When does a Dirac level dive? Critical couplings of the softened Coulomb field 1/(r⁴ + 1)^(1/4)

In the continuum in three dimensions (ħ = c = 1, unit mass), the radial Dirac equations are G′ + κG/r = (1 + E − V)F and F′ − κF/r = (1 − E + V)G. Here V = −ζf, with f = 1/(r⁴ + 1)^(1/4). For κ = −1, 1 and −2, bound the ζ at which the lowest level reaches the lower continuum, E = −1. Errors are relative to that ζ.

Bounds are rounded outwards (lower ones down, upper ones up). Errors come from the printed numbers.

At E = −1, eliminating F leaves the form ∫[(G′ + κG/r)²/(ζf) + (2 − ζf)G²] dr, which is positive until the level dives. Completing the square with any y(r) gives ζ ≥ inf L, where L = (2 + y′ − 2κy/r)/((1 + y²)f). Setting the form to zero for a trial G, with averages in G², gives ζ ≤ (1 + √(1 + PK))/P, with P = ⟨f⟩ and K = ⟨(G′/G + κ/r)²/f⟩. From a simple start, and with coefficients from convex optimization, each step adds the term that does best and can be rounded and proved in interval arithmetic, with near ties going to the shorter formula. A few of the others, picked by rank, are compared with it, using unrounded and uncertified optima. The tables give L at a few radii, the lower bound's error, and the time to round and prove it. Errors are measured from the middle of a validated node count's interval.

Take κ = −1.
1. With y = 0.5, L = (2 + 1/r)/(1.25f) ≥ 2.82, tightest at r ≈ 0.87.
2. Adding r/(25 + r²) removes 84% of the error. That gain would be 99.9% as large with r/√(25 + r²) and 38% with 1/(0.5 + r). The constant drops out. With y = 14r/(25 + r²), y′ + 2y/r = 14(75 + r²)/(25 + r²)² and L ≥ 3.291, tightest at r ≈ 0.93.
3. Adding r/√(0.25 + r²) removes 68% of the error. That gain would be 96% as large with r/(5 + r) and under 1% with √r. With y = 16.3125r/(25 + r²) − 0.101r/√(0.25 + r²), y′ + 2y/r = 16.3125(75 + r²)/(25 + r²)² − 0.202(3 + 8r²)/(1 + 4r²)^(3/2) and L ≥ 3.351, tightest at r ≈ 0, 0.90 and 2.8.
4. Adding r/(0.5 + r) removes 35% of the error. That gain would be 99% as large with ln(1 + 2r) and 43% with 1/(0.5 + r). With y = 14r/(25 + r²) − 0.63r/√(0.25 + r²) + 0.839r/(0.5 + r), y′ + 2y/r = 14(75 + r²)/(25 + r²)² − 1.26(3 + 8r²)/(1 + 4r²)^(3/2) + 1.678(3 + 4r)/(1 + 2r)² and L ≥ 3.361, tightest at r ≈ 0.42, 0.84 and 2.7.
A node count gives 3.3796 < ζ < 3.3797.
step | L(0.2) | L(0.53) | L(0.92) | L(1.5) | L(3) | error | time
1 | 5.60 | 3.17 | 2.83 | 3.35 | 5.62 | 17% | 10 ms
2 | 3.632 | 3.424 | 3.291 | 3.403 | 3.595 | 2.6% | 40 ms
3 | 3.388 | 3.402 | 3.352 | 3.402 | 3.357 | 0.85% | 0.1 s
4 | 3.533 | 3.365 | 3.363 | 3.402 | 3.371 | 0.55% | 0.1 s
G = r e^(−1.4r) has P ≈ 0.803167 and K = ⟨1.4²/f⟩ ≈ 2.63044, so ζ ≤ 3.442 (1.8%). G = r^(3/2) e^(−2r) has P ≈ 0.826397 and K = ⟨(0.5/r − 2)²/f⟩ ≈ 2.74136, so ζ ≤ 3.397 (0.51%).

Take κ = 1.
1. With y = −0.5, L = (2 + 1/r)/(1.25f) ≥ 2.82, tightest at r ≈ 0.87.
2. Adding 1/√r removes 98% of the error. That gain would be 97% as large with r/(0.2 + r). With y = 1.77 − 2.129/√r, y′ − 2y/r = −3.54/r + 5.3225/r^(3/2) and L ≥ 3.976, tightest at r ≈ 0.64 and 1.5.
3. Adding r e^(−0.5r) removes 60% of the error. That gain would be 98% as large with r/√(1 + r²). With y = 2.3 − 2.402/√r − 0.422r e^(−0.5r), y′ − 2y/r = −4.6/r + 6.005/r^(3/2) + 0.211(2 + r)e^(−0.5r) and L ≥ 3.993, tightest at r ≈ 0.57, 0.95 and 2.3.
A node count gives 4.00411 < ζ < 4.00412.
step | L(0.2) | L(0.57) | L(0.98) | L(1.6) | L(3) | error | time
1 | 5.60 | 3.08 | 2.85 | 3.48 | 5.62 | 30% | 10 ms
2 | 4.407 | 3.979 | 3.984 | 3.978 | 4.294 | 0.70% | 80 ms
3 | 4.271 | 3.994 | 3.994 | 3.996 | 3.999 | 0.28% | 0.1 s
G = r² e^(−1.8r) has P ≈ 0.705689 and K = ⟨(3/r − 1.8)²/f⟩ ≈ 3.47340, so ζ ≤ 4.050 (1.1%). G = r³ e^(−2.7r) has P ≈ 0.730036 and K = ⟨(4/r − 2.7)²/f⟩ ≈ 3.73218, so ζ ≤ 4.0135 (0.23%).

Take κ = −2.
1. With y = 0.6, L = (2 + 2.4/r)/(1.36f) ≥ 3.84, tightest at r ≈ 1.0.
2. Adding r/(25 + r²) removes 89% of the error. That gain would be 99% as large with r e^(−2r). The constant drops out. With y = 15r/(25 + r²), y′ + 4y/r = 15(125 + 3r²)/(25 + r²)² and L ≥ 4.314, tightest at r ≈ 1.1.
3. Adding ln(1 + 0.5r) removes 43% of the error. That gain would be 96% as large with r/(0.25 + r²). With y = 28r/(25 + r²) − 1.303 ln(1 + 0.5r), y′ + 4y/r = 28(125 + 3r²)/(25 + r²)² − 1.303(4 ln(1 + 0.5r)/r + 1/(2 + r)) and L ≥ 4.34, tightest at r ≈ 0, 0.91 and 2.5.
A node count gives 4.37457 < ζ < 4.37458.
step | L(0.4) | L(0.73) | L(1.1) | L(1.7) | L(3) | error | time
1 | 5.92 | 4.14 | 3.85 | 4.39 | 6.20 | 12% | 10 ms
2 | 4.736 | 4.417 | 4.315 | 4.360 | 4.344 | 1.4% | 40 ms
3 | 4.468 | 4.363 | 4.356 | 4.396 | 4.382 | 0.79% | 90 ms
G = r² e^(−2r) has P ≈ 0.747685 and K = ⟨2²/f⟩ ≈ 5.73901, so ζ ≤ 4.414 (0.90%). G = r^(5/2) e^(−2.5r) has P ≈ 0.762571 and K = ⟨(0.5/r − 2.5)²/f⟩ ≈ 5.88077, so ζ ≤ 4.3825 (0.18%).

The local and trial bounds alone prove that κ = −1 dives before κ = 1, and prove that κ = 1 dives before κ = −2.